H₄³⁺ as a centred triangle, lowest π state: a lower bound from the local energy of a combination of Slater functions

An electron moves around these fixed nuclei, with positions (x, y, z) in bohr:
  1: charge 1 at (0, 0, 0)
  2: charge 1 at (8, 0, 0)
  3: charge 1 at (−4, 6.93, 0)
  4: charge 1 at (−4, −6.93, 0)
E is the lowest level that is odd in z. In atomic units, without the constant repulsion between the nuclei, H = −∇²/2 + V, where V is the sum over the nuclei of −(charge)/(distance from the nucleus). The lowest such state is χ = z times a positive function, as it has no nodes beyond those that its symmetry forces. Since ∇²χ = 0, ∇²(χf) = χΔf, where Δf = ∇²f + 2∇χ·∇f/χ.
A variational calculation with many Gaussians gives E ≈ −0.4753 (computed). The task is to prove a lower bound without a basis set.

Terms that are alike share a coefficient, and are written as sums:
  Σ is over all the nuclei
  Σ_A is over nucleus 1
  Σ_B is over nuclei 2, 3 and 4
  Σ_K is over the pairs (1, 2), (1, 3) and (1, 4), 8.0 apart
Inside a sum, a is the electron's distance from the first nucleus and b from the second. So |∇a| = 1 and Δa = 4/a, and c = ∇a·∇b is the cosine of the angle between the directions to the two nuclei. Also r² = x² + y² + z².

For a positive function P, which may have cusps but no kink across a surface, the local energy of φ = χP is
  W = Hφ/φ = V − ΔP/(2P).
For any state ψ of this symmetry, integration by parts gives ⟨ψ|H − W|ψ⟩ = ∫|∇ψ − ψ∇φ/φ|²/2 ≥ 0, so E ≥ inf W (Barta's inequality). If P is a linear combination of fixed functions, W ≥ a given bound is one linear constraint on the coefficients for each point, so the best bound comes from linear programs, and needs no integrals. Only a few constraints are active. Adding a multiple of f to P changes W at the rate ((V − W)f − Δf/2)/P. The sum of these rates, weighted by the active constraints' Lagrange multipliers, is the rate at which the best bound starts to change, so it gives the coefficient's sign. The exception is an f that outgrows P far away, as a negative coefficient would then make P negative. Limits are for ε → 0⁺. Where W diverges, the constraint is that its leading coefficient is not negative, and the rates are those of that coefficient. The rates use the printed coefficients. Multipliers and optimized values are only computed. The multipliers add up to 1, apart from those where W diverges, and negligible ones are left out. “Proved” means that P > 0 and W ≥ the bound were verified for all configurations by interval arithmetic on boxes, with 1/r as a coordinate far away, and with each pole bounded through its coefficient. Proved bounds are rounded down, and the gaps and their percentages come from the bounds and E as printed.

Far away, W tends to −k²/2 if P falls off as exp(−kr), so the bound can only approach E if k ≤ √(−2E) ≈ 0.975. Start with equal orbitals on all the nuclei, P = Σ(exp(−0.87a)). At a nucleus, W has a pole with coefficient 1.74/P minus the charge. For one nucleus of each kind:
  nucleus 1: P ≈ 1.003, coefficient 0.735
  nucleus 2: P ≈ 1.001, coefficient 0.738
No pole is negative, and E ≥ −0.634 is proved, which leaves a gap of 0.16 to the computed E. W is lowest at (3.9, 0, 0), 3.9 from nucleus 1, which is constraint (1).

Each new term comes from a scan of simple ones, with exponents and constants sized from the variational calculation. Every candidate in turn is added, with all the coefficients roughly optimized, and is set aside if that fails or makes them very large. One of the rest is picked by how close its bound comes to the computed E, with a penalty for a long formula. The other candidates shown are sampled afterwards, favouring those that gain, but leaving out any that beat it or nearly tie. Pairs of the candidates shown are tried too, though some may be skipped. A pair is kept only if it looks clearly better than those tried that include the term picked and have no tiny coefficient. The search also tries dropping a term that it added earlier. These tries are reported only when they are adopted.

Round 1. About 50 candidates are tried for a term βf, including these:
  f = Σ_A(a² exp(−0.87a)), Δf = Σ_A((10 − 6.96a + 0.7569a²) exp(−0.87a)). It outgrows P far away, so β ≥ 0.
  f = Σ_K((a + b) exp(−0.435a − 0.435b)), Δf = Σ_K((4/a − 1.74(a + b)/a + 4/b − 1.74(a + b)/b − 1.74(1 + c) + 0.37845(1 + c)(a + b)) exp(−0.435a − 0.435b)). It outgrows P far away, so β ≥ 0.
  f = Σ_K((b − a) exp(−0.87b)), Δf = Σ_K((−4/a + 4/b − 3.48(b − a)/b + 1.74(c − 1) + 0.7569(b − a)) exp(−0.87b)).
  f = Σ_B(a³ exp(−0.87a)), Δf = Σ_B((18a − 8.7a² + 0.7569a³) exp(−0.87a)). It outgrows P far away, so β ≥ 0.
With all the coefficients optimized again:
  f | rate at (1) | best β | bound
  Σ_A(a² exp(−0.87a)) | 1.1 | 0.18 | −0.573
  Σ_K((a + b) exp(−0.435a − 0.435b)) | 0.98 | 0.63 | −0.514
  Σ_K((b − a) exp(−0.87b)) | 0.80 | 0.093 | −0.604
  Σ_B(a³ exp(−0.87a)) | 2.4 | 0.031 | −0.602
Keep Σ_K((a + b) exp(−0.435a − 0.435b)), so that P = Σ(exp(−0.87a)) + β Σ_K((a + b) exp(−0.435a − 0.435b)).
With β = 0.6, E ≥ −0.515 is proved, which leaves a gap of 0.040.
At the optimum, the active constraint is:
  (1) (0, 0, 3.4), 3.4 from nucleus 1: multiplier 1

Round 2. About 50 candidates are tried for a term γf, including these:
  f = Σ_B(a³ exp(−0.87a)). It outgrows P far away, so γ ≥ 0.
  f = Σ_K(a exp(−0.87b)), Δf = Σ_K((4/a − 3.48a/b + 0.7569a − 1.74c) exp(−0.87b)).
  f = exp(−1.5√(10 + r²)), Δf = (2.25r²/(10 + r²) + 1.5r²/((10 + r²)√(10 + r²)) − 7.5/√(10 + r²)) exp(−1.5√(10 + r²)).
  f = Σ_A(a exp(−1.5a)), Δf = Σ_A((4/a − 9 + 2.25a) exp(−1.5a)).
  f = z² exp(−0.87√(10 + r²))/(10 + r²), Δf = (6/(10 + r²) − 7.83z²/((10 + r²)√(10 + r²)) − 18z²/(10 + r²)² + 0.7569r²z²/(10 + r²)² + 4.35r²z²/((10 + r²)²√(10 + r²)) + 8r²z²/(10 + r²)³) exp(−0.87√(10 + r²)).
  f = exp(−0.87√(10 + r²)), Δf = (0.7569r²/(10 + r²) + 0.87r²/((10 + r²)√(10 + r²)) − 4.35/√(10 + r²)) exp(−0.87√(10 + r²)).
  f = Σ_K(ab exp(−0.435a − 0.435b)), Δf = Σ_K((4a/b + 4b/a − 0.87a(3 + c) − 0.87b(3 + c) + 2c + 0.37845ab(1 + c)) exp(−0.435a − 0.435b)). It outgrows P far away, so γ ≥ 0.
With all the coefficients optimized again:
  f | rate at (1) | best γ | bound
  Σ_B(a³ exp(−0.87a)) | −0.75 | no gain (meaning under about 1% of what is left to gain)
  Σ_K(a exp(−0.87b)) | −0.012 | −0.038 | −0.514
  exp(−1.5√(10 + r²)) | −0.000040 | no gain
  Σ_A(a exp(−1.5a)) | −0.012 | −0.38 | −0.508
  z² exp(−0.87√(10 + r²))/(10 + r²) | 0.018 | 0.25 | −0.510
  exp(−0.87√(10 + r²)) | 0.0096 | 5.5 | −0.495
  Σ_K(ab exp(−0.435a − 0.435b)) | 0.0076 | no gain
Keep exp(−0.87√(10 + r²)), so that P = Σ(exp(−0.87a)) + β Σ_K((a + b) exp(−0.435a − 0.435b)) + γ exp(−0.87√(10 + r²)).
With γ = 6 and β = 0.78, E ≥ −0.4948 is proved, which leaves a gap of 0.020.
At the optimum, the active constraints are:
  (1) (0, 0, 5.4), 5.4 from nucleus 1: multiplier 0.96
  (2) (0.9, 0, 0), 0.90 from nucleus 1: multiplier 0.04

Round 3. So far k = 0.87. Try other values in P = Σ(exp(−ka)) + β Σ_K((a + b) exp(−0.5ka − 0.5kb)) + γ exp(−k√(10 + r²)), optimizing the coefficients for each:
  k = 0.7: −0.5404
  k = 0.77: −0.5192
  k = 0.84: −0.4965
  k = 0.87: −0.4946
  k = 0.91: −0.5053
  k = 0.97: set aside (meaning that the optimization failed, or made a coefficient far larger)
So k stays at 0.87.

Round 4. About 45 candidates are tried for a term δf, including these:
  f = Σ_B(a³ exp(−0.87a)). It outgrows P far away, so δ ≥ 0.
  f = Σ_K(exp(−0.435a − 0.435b)), Δf = Σ_K((−1.74/a − 1.74/b + 0.37845(1 + c)) exp(−0.435a − 0.435b)).
  f = Σ_A(a exp(−0.87a)), Δf = Σ_A((4/a − 5.22 + 0.7569a) exp(−0.87a)).
  f = exp(−0.87√(50 + r²)), Δf = (0.7569r²/(50 + r²) + 0.87r²/((50 + r²)√(50 + r²)) − 4.35/√(50 + r²)) exp(−0.87√(50 + r²)).
  f = Σ_A(a² exp(−1.5a)), Δf = Σ_A((10 − 12a + 2.25a²) exp(−1.5a)).
  f = Σ_K((b² − a²) exp(−1.5b)), Δf = Σ_K((6a²/b − 12b − 2.25a² + 6ac + 2.25b²) exp(−1.5b)).
With all the coefficients optimized again:
  f | rates at (1), (2) | weighted sum | best δ | bound
  Σ_B(a³ exp(−0.87a)) | −0.18, −1.2 | −0.22 | no gain
  Σ_K(exp(−0.435a − 0.435b)) | −0.0023, −0.0037 | −0.0024 | −0.67 | −0.4931
  Σ_A(a exp(−0.87a)) | 0.020, −0.31 | 0.0068 | 0.18 | −0.4934
  exp(−0.87√(50 + r²)) | 0.00043, −0.0011 | 0.00037 | 12 | −0.4908
  Σ_A(a² exp(−1.5a)) | −0.019, −0.27 | −0.029 | −0.20 | −0.4910
  Σ_K((b² − a²) exp(−1.5b)) | −0.00058, −0.0016 | −0.00062 | no gain
Keep exp(−0.87√(50 + r²)), so that P = Σ(exp(−0.87a)) + β Σ_K((a + b) exp(−0.435a − 0.435b)) + γ exp(−0.87√(10 + r²)) + δ exp(−0.87√(50 + r²)).
With δ = 20, γ = 4 and β = 0.75, E ≥ −0.4911 is proved, which leaves a gap of 0.016.
At the optimum, the active constraints are:
  (1) (2, 3.5, 0), 4.0 from nucleus 1: multiplier 0.83
  (2) (1.4, 0, 0), 1.4 from nucleus 1: multiplier 0.15
  (3) (0, 0, 4.8), 4.8 from nucleus 1: multiplier 0.02

Round 5. About 45 candidates are tried for a term ηf, including these:
  f = Σ_B(exp(−0.87a)), Δf = Σ_B((0.7569 − 3.48/a) exp(−0.87a)).
  f = Σ_K((a − b) exp(−0.87a)), Δf = Σ_K((4/a − 3.48(a − b)/a − 4/b + 1.74(c − 1) + 0.7569(a − b)) exp(−0.87a)).
  f = Σ_B(a² exp(−0.87a)), Δf = Σ_B((10 − 6.96a + 0.7569a²) exp(−0.87a)). It outgrows P far away, so η ≥ 0.
  f = Σ_K(ab exp(−0.435a − 0.435b)). It outgrows P far away, so η ≥ 0.
  f = Σ_A(exp(−1.5a)), Δf = Σ_A((2.25 − 6/a) exp(−1.5a)).
  f = r² exp(−0.87√(10 + r²)), Δf = (10 + 0.7569r⁴/(10 + r²) + 0.87r⁴/((10 + r²)√(10 + r²)) − 7.83r²/√(10 + r²)) exp(−0.87√(10 + r²)). It outgrows P far away, so η ≥ 0.
  f = Σ_A(a² exp(−3a)), Δf = Σ_A((10 − 24a + 9a²) exp(−3a)).
With all the coefficients optimized again:
  f | rates at (1), (2), (3) | weighted sum | best η | bound
  Σ_B(exp(−0.87a)) | −0.0050, −0.0034, −0.0017 | −0.0047 | −0.86 | −0.4866
  Σ_K((a − b) exp(−0.87a)) | 0.24, −2.1, 0.18 | −0.11 | −0.26 | −0.4876
  Σ_B(a² exp(−0.87a)) | −0.11, −0.14, −0.066 | −0.11 | no gain
  Σ_K(ab exp(−0.435a − 0.435b)) | 0.039, −0.48, 0.077 | −0.038 | no gain
  Σ_A(exp(−1.5a)) | −0.0048, 0.056, −0.0033 | 0.0044 | 3.7 | −0.4894
  r² exp(−0.87√(10 + r²)) | 0.031, −0.23, 0.13 | −0.0062 | no gain
  Σ_A(a² exp(−3a)) | −0.00072, 0.030, −0.00024 | 0.0039 | 0.20 | −0.4902
Keep Σ_B(exp(−0.87a)), so that P = Σ(exp(−0.87a)) + β Σ_K((a + b) exp(−0.435a − 0.435b)) + γ exp(−0.87√(10 + r²)) + δ exp(−0.87√(50 + r²)) + η Σ_B(exp(−0.87a)).
With η = −0.86, δ = 30, γ = 4 and β = 0.64, E ≥ −0.4868 is proved, which leaves a gap of 0.012.

In all, P = Σ(exp(−0.87a)) + 0.64 Σ_K((a + b) exp(−0.435a − 0.435b)) + 4 exp(−0.87√(10 + r²)) + 30 exp(−0.87√(50 + r²)) − 0.86 Σ_B(exp(−0.87a))
gives E ≥ −0.4868. The gap is 2.4% of the binding energy, −E.